Spectral gap of a quantum graph with eleven vertices and 19 wires

The wires are AB, AD, AF, BE, BJ, CH, CI, DG, EF, EG, FG, GJ, HI of length 1; BC, BG, DK, FH, FI, IJ of length 3. The Hamiltonian is −d²/dx², with ψ continuous and outgoing slopes that add up to zero at each vertex, so λ₁ = 0. Bound the gap λ₂. Then enclose the next levels.

Bounds are rounded outwards (lower ones down, upper ones up). Percentages and ratios come from the printed bounds.

Cutting DK disconnects the graph, so rearrangement compares it only with an interval of the same length 31 (Nicaise): λ₂ ≥ π²/961 ≥ 0.0102.

From above, take ψ linear on each wire, with A = 1, B = 0, C = −3, D = 3, E = 0, F = 0, G = 1, H = −3, I = −3, J = 0, K = 9.

wire | ℓ | ∫ψ′² | ∫ψ | ∫ψ²
AB | 1 | 1 | 1/2 | 1/3
AD | 1 | 4 | 2 | 13/3
AF | 1 | 1 | 1/2 | 1/3
BC | 3 | 3 | −9/2 | 9
BE | 1 | 0 | 0 | 0
BG | 3 | 1/3 | 3/2 | 1
BJ | 1 | 0 | 0 | 0
CH | 1 | 0 | −3 | 9
CI | 1 | 0 | −3 | 9
DG | 1 | 4 | 2 | 13/3
DK | 3 | 12 | 18 | 117
EF | 1 | 0 | 0 | 0
EG | 1 | 1 | 1/2 | 1/3
FG | 1 | 1 | 1/2 | 1/3
FH | 3 | 3 | −9/2 | 9
FI | 3 | 3 | −9/2 | 9
GJ | 1 | 1 | 1/2 | 1/3
HI | 1 | 0 | −3 | 9
IJ | 3 | 3 | −9/2 | 9
all | 31 | 112/3 | −1 | 574/3

With its mean removed, λ₂ ≤ (112/3)/(574/3 − (−1)²/31) = 3472/17791 ≤ 0.1952.

On all such functions, ∫ψ′² − 0.18∫ψ² has the diagonal (2.82, 3.127, 2.033, 2.033, 2.82, 3.127, 3.913, 2.033, 2.187, 2.033, 0.1533) and the off-diagonals −1.03 for ℓ = 1 and −0.4233 for ℓ = 3. Of its pivots 2.82, 2.75, 1.97, 1.60, 2.41, 1.97, 0.313, 0.124, −69.5, 2.69, 0.027, one is negative, so these functions' gap exceeds 0.18. The rest of a general ψ vanishes at the vertices, adds its energy without a cross term, and costs at least π²/9. By Cauchy–Schwarz, 1/λ₂ ≤ 1/0.18 + 9/π², so λ₂ ≥ 0.1546. Dividing the wires into equal elements, the same two arguments give:

length | nodes | lower | upper | width/upper | time
1 | 23 | 0.1715 | 0.1747 | 1.8% | 3 ms
1/2 | 54 | 0.17199 | 0.17275 | 0.44% | 5 ms
1/4 | 116 | 0.17209 | 0.17229 | 0.12% | 10 ms
1/8 | 240 | 0.172118 | 0.172166 | 0.028% | 40 ms

On a wire of length ℓ, a solution of energy k² is fixed by its end values, which allows an exact count. The number of levels below k² is Σ⌊kℓ/π⌋ plus the number of negative Gaussian pivots of the vertex matrix with diagonal Σ cot kℓ and off-diagonals −1/sin kℓ.

Here every kℓ is below π, so only the pivots count.

k | pivots, A to K | count
0.41488 | 6.81, 6.58, 4.71, 3.85, 5.81, 4.70, 0.615, −0.816, 81.4, 6.24, 8.0×10⁻⁶ | 1
0.41489 | 6.81, 6.58, 4.71, 3.85, 5.81, 4.70, 0.615, −0.819, 81.2, 6.24, −4.8×10⁻⁵ | 2

The count alone gives 0.1721254 ≤ λ₂ ≤ 0.1721338, and its lower bound is 17 times the first one.

The same count encloses the next levels, here beside Friedlander's lower bound (nπ/62)² and the levels ((n − 1)π/31)² of an interval, which are no bound in general.

n | Friedlander | interval | lower | upper
3 | 0.0231 | 0.0411 | 0.3235 | 0.3236
4 | 0.0410 | 0.0924 | 0.5983 | 0.5984
5 | 0.0641 | 0.164 | 0.6697 | 0.6698
6 | 0.0924 | 0.257 | 0.9072 | 0.9073
7 | 0.125 | 0.370 | 1.089 | 1.090
8 | 0.164 | 0.503 | 1.261 | 1.262
9 | 0.207 | 0.657 | 1.687 | 1.688
10 | 0.256 | 0.832 | 1.868 | 1.870
11 | 0.310 | 1.03 | 2.081 | 2.083
12 | 0.369 | 1.24 | 2.430 | 2.432